One biased qubit and one mode with transverse coupling

With Pauli matrices X, Y, Z and an untruncated oscillator a, in units of a's quantum,
H = 0.1X + 0.5Z + a†a + 1.5X(a + a†).
Bound the ground energy E from below, by sums of squares and by constraints on the ground state's moments.

Bounds are rounded outwards (lower ones down, upper ones up). Gaps and percentages come from the printed numbers, unless stated otherwise.

H is real. A Ritz state with up to 16 quanta gives E ≤ −2.3811572, which is S ≈ 1.87 below the uncoupled level at −0.510. Dropping the square A†A with A = 1.5X + a leaves −2.25 + 0.1X + 0.5Z, so E ≥ −2.7600, a gap of 0.20 S.

Any other squares A†A may be dropped too, if what remains acts on the qubit alone. Letting A combine a, a† and qubit operators of the same symmetry gives −2.4497, closing 82% of that gap. Further terms in A, the best pair first, with the runners-up in brackets:
Za and Za†: −2.4071, 93% closed (in their place, the pair with Xa would reach about −2.4436 and that with iYa −2.4497).
Xa and Xa†: −2.3910, 97% closed (in their place, the pair with iYa would reach about −2.3910).

Pruned and rounded, such a certificate is H = R + Σ Qᵢⱼvᵢ†vⱼ, with Q positive semidefinite and given by its lower triangle:
v = (1, X, iY, a, a†, Za, Za†),
Q = [0.046; 0.05, 1.199; −0.015, −0.263, 1.15; −0.021, 0.704, −0.052, 0.482; 0.021, 0.046, −0.029, 0.003, 0.012; 0.027, −0.029, 0.718, 0.013, 0, 0.488; −0.027, −0.052, 0.032, 0, −0.013, −0.003, 0.018].
Expanding reproduces H's terms with oscillators, here up to adjoints:
Xa: 0.704 + 0.046 + 0.718 + 0.032 = 1.5
a†a: 0.482 + 0.012 + 0.488 + 0.018 = 1
a: −0.021 + 0.021 = 0
iYa: 0.029 − 0.052 + 0.052 − 0.029 = 0
Za: 0.027 − 0.027 = 0
a²: 0.003 − 0.003 = 0
Za†a: 2·0.013 − 2·0.013 = 0
What remains is R = −2.425, so E ≥ −2.425. This short version closes 88% of the first gap.

Allowing every A that is linear in the oscillator is the same as minimizing ⟨H⟩ over moments of degree 2 with all ⟨A†A⟩ ≥ 0, and gives −2.3910. An eigenstate also has ⟨[H, O]⟩ = 0, which that optimum violates. Of the most violated cases, these four gain most, with shares from unrounded bounds:
[H, Xa] = −1.5 − Xa + iYa has the mean 0.045. Imposed alone, it closes 17% of what is left.
[H, Za] = −1.5iY − 0.2iYa − Za − 3i(Ya² + Ya†a) has the mean 0.11. Imposed alone, it closes 10% of what is left.
[H, iYa] = −1.5Z + Xa − iYa − 0.2Za − 3(Za² + Za†a) has the mean 0.12. Imposed alone, it closes 1.3% of what is left.
[H, Xa²] = −3a − 2Xa² + iYa² has the mean −0.039. Imposed alone, it closes 1.1% of what is left.
A ground state has ⟨O†[H, O]⟩ ≥ 0 as well, since O cannot lower its energy. One case limits the fourth moment:
O = a²: ⟨3Xa†²a + 2a†²a²⟩ ≤ 0.

In the table O runs over the products whose commutator fits the degree, and ⟨Oᵢ†[H, Oⱼ]⟩ is a positive matrix.
constraints | moments | lower bound | gap/S | time
degree 2: squares | 13 | −2.3910 | 0.0053 | 10 ms
and [H, O] | 13 | −2.38159 | 2.3e-4 | 10 ms
and O†[H, O] | 13 | −2.38159 | 2.3e-4 | 20 ms
degree 4: squares alone | 32 | −2.3910 | 0.0053 | 30 ms
and O†[H, O] for O = a² | 32 | −2.3827 | 8.3e-4 | 20 ms
and [H, O] | 32 | −2.381239 | 4.4e-5 | 20 ms
and O†[H, O] | 32 | −2.3811605 | 1.8e-6 | 40 ms
Squares of degree 4 alone gain nothing, as their quartic terms cannot cancel. The solver's residuals are bounded with the ground state's ‖aᵏψ‖ ≤ 1.5ᵏ, which follows from taking those powers for O. Maximizing ⟨H⟩ under the last row's constraints gives E ≤ −2.18 with no trial state.

With ⟨H⟩ held below the Ritz bound, the sixth row encloses these moments of the equal mixture of ground states:
moment | first row's optimum (uncertified) | proved
⟨X⟩ | −0.871 | [−0.991, −0.986]
⟨Z⟩ | −0.161 | [−0.126, −0.124]
⟨Xa⟩ | −1.466 | [−1.477, −1.474]
⟨a²⟩ | 2.198 | [2.212, 2.215]
⟨a†a⟩ | 2.173 | [2.205, 2.210]